Bounds on the magnetization curve of the spin-1 Heisenberg antiferromagnet on the square-kagome lattice with the diameters of its octagons, J = (1, 3/4, 1/4, 1)

Spins 1 sit on the infinite square-kagome lattice with the diameters of its octagons. Its 2D cell has six sites (A1, A2, B1 to B4), and B3(0,1) is B3 shifted by (0,1) cells. Each cell's 16 bonds form four symmetry classes:
class 1, J₁ = 1: A1–B1, A1–B2, A1–B3(0,1), A1–B4(0,1), A2–B1, A2–B2(−1,0), A2–B3, A2–B4(−1,0) (making a connected net)
class 2, J₂ = 3/4: B1–B2, B1–B3, B2–B4, B3–B4 (making squares)
class 3, J₃ = 1/4: A1–A1(1,0), A2–A2(0,1) (diameters, making chains)
class 4, J₄ = 1: B1–B4(−1,1), B2–B3(1,1) (diameters, making dimers)
H = Σ J Sᵢ·Sⱼ − h Σ Sᶻᵢ counts each bond once, with ħ = 1. Bound the ground-state energy per site e at every h ≥ 0, and the field h* at which all spins become polarized.

Decimal bounds and ranges are rounded outwards (lower ends down, upper ends up), the cone's coefficient of sin²θ up and its highest h down. Gaps and the trial energy's size come from the rounded bounds.

Let c₁, c₂, c₃, c₄ be the mean of ⟨S·S⟩ over each class, and m that of ⟨Sᶻ⟩, which by site letter is m = (1/3)m(A) + (2/3)m(B). Then e = (4/3)c₁ + (1/2)c₂ + (1/12)c₃ + (1/3)c₄ − hm. A piece with total spin T has Tᶻ ≤ T, so any rising line under its levels, plotted against T, is an operator inequality in Tᶻ. Averaged over the piece's symmetry copies, it holds for these means in any state. S₁, S₂, … are a piece's spins as listed, and a sum of spins shares its letter with its quantum number.

The bond A1–B1 has levels −2, −1, 1 at T = 0, 1, 2, so c₁ ≥ max[−2, m(A) + m(B) − 2, 2m(A) + 2m(B) − 3].
The bond B1–B2 likewise gives c₂ ≥ max[−2, 2m(B) − 2, 4m(B) − 3].
The bond A1–A1(1,0) likewise gives c₃ ≥ max[−2, 2m(A) − 2, 4m(A) − 3].
The bond B1–B4(−1,1) likewise gives c₄ ≥ max[−2, 2m(B) − 2, 4m(B) − 3].
(a) On the triangle {A1, B1, B2}, T = S₁+S₂+S₃ gives S₁·S₂ + S₁·S₃ + S₂·S₃ = (1/2)T(T+1) − 3. Its lowest level for each T is −3, −2, 0, 3 at T = 0, 1, 2, 3, and Tᶻ averages to m(A) + 2m(B). So
  2c₁ + c₂ ≥ max[−3, m(A) + 2m(B) − 3, 2m(A) + 4m(B) − 4, 3m(A) + 6m(B) − 6].
(b) On the bow tie {A1, B1, B2, B3(0,1), B4(0,1)}, K = S₂+S₃, L = S₄+S₅, M = K+L and T = S₁+M give 2S₁·M + S₄·S₅ + S₂·S₃ = T(T+1) − M(M+1) + (1/2)L(L+1) + (1/2)K(K+1) − 6. Its lowest level for each T is −7, −8, −8, −8, 0, 10 at T = 0, 1, 2, 3, 4, 5, and Tᶻ averages to m(A) + 4m(B). So
  8c₁ + 2c₂ ≥ max[−8, 8m(A) + 32m(B) − 32, 10m(A) + 40m(B) − 40].

Minimizing e under these, with c₁ ≤ 1, c₂ ≤ 1, c₃ ≤ 1, c₄ ≤ 1, |m(A)| ≤ 1 and |m(B)| ≤ 1, gives a broken line:
h | optimal c₁, c₂, c₃, c₄ | optimal m(A), m(B) | e ≥
0 to 3/2 | −1/2, −2, −2, −2 | 0, 0 | −5/2
3/2 to 2 | −3/4, −1, −1, −2 | 1/2, 0 | −9/4 − (1/6)h
2 to 3 | −1, 0, −1, −3/2 | 1/2, 1/4 | −23/12 − (1/3)h
3 to 9/2 | −7/6, 2/3, −1, −4/3 | 1/2, 1/3 | −7/4 − (7/18)h
9/2 to 6 | −1, 1, −1, −1 | 1/2, 1/2 | −5/4 − (1/2)h
6 to 15/2 | 0, 0, 1, −1 | 1, 1/2 | −1/4 − (2/3)h
above 15/2 | 1, 1, 1, 1 | 1, 1 | 9/4 − h
As e is concave in h, and its slope is at least −1, only the corners need proof, each by a positive combination of the inequalities. For example:
  h = 0: e = (1/12)c₃ + (1/3)c₄ + (1/3)(2c₁ + c₂) + (1/6)(4c₁ + c₂) ≥ −1/6 − 2/3 − 1 − 2/3 = −5/2
  h = 3: e = (1/12)(c₃ − 4m(A)) + (1/3)(c₄ − 2m(B)) + (1/3)(2c₁ + c₂ − 2m(A) − 4m(B)) + (1/6)(4c₁ + c₂) ≥ −1/4 − 2/3 − 4/3 − 2/3 = −35/12
  h = 15/2: e = (1/3)(c₁ − 2m(A) − 2m(B)) + (1/12)(c₃ − 4m(A)) + (1/3)(c₄ − 4m(B)) + (1/2)(2c₁ + c₂ − 3m(A) − 6m(B)) ≥ −1 − 1/4 − 1 − 3 = −21/4

Trial states give upper bounds. In the cone state the spins have azimuth 0° at A1, 90° at A2, 225° at B1, 135° at B2, 315° at B3, 45° at B4, advancing by 180° and 180° per cell along the axes, and one polar angle θ. So e ≤ −1.3594 sin²θ + (9/4) cos²θ − h cos θ, which is least at cos θ ≈ 0.1385 h, up to 1.
State 1 has all spins up: c₁ = 1, c₂ = 1, c₃ = 1, c₄ = 1 and m = 1, so e ≤ 9/4 − h.

The pieces are added one at a time below. Gaps are relative to 1.359, the size of the trial energy at h = 0. The last column is what the inequalities allow once e is at most the trial energy, before that is rounded.
h | e ≥ from bonds | with (a) | with (b) | e ≤ | gap | m over its saturated value
0 | −4.500 | −3.000 | −2.500 | −1.359 (cone) | 84% | ≤ 0.48
2 | −4.500 | −3.000 | −2.584 | −1.636 (cone) | 70% | ≤ 0.66
4 | −4.500 | −3.334 | −3.306 | −2.467 (cone) | 62% | ≤ 0.80
6 | −5.250 | −4.250 | −4.250 | −3.852 (cone) | 29% | 0.31 to 0.94

Above h = 15/2 the lower bound equals the polarized state's energy, so h* ≤ 15/2. The cone is lower than that state up to h = 7.218. Small tilts εu, with u = 5, 0, −3, −3, 3, 3 on A1, A2, B1, B2, B3, B4 and reversed with each step along the first or second axis, do better. As Σ(uᵢ − uⱼ)² is 292, 72, 100 and 72 by class, they change a cell's energy by ε²/2 times hΣSᵢuᵢ² − ΣJSᵢSⱼ(uᵢ − uⱼ)² = 61h − 443, which is negative for h < 443/61. So 7.262 ≤ h* ≤ 7.500.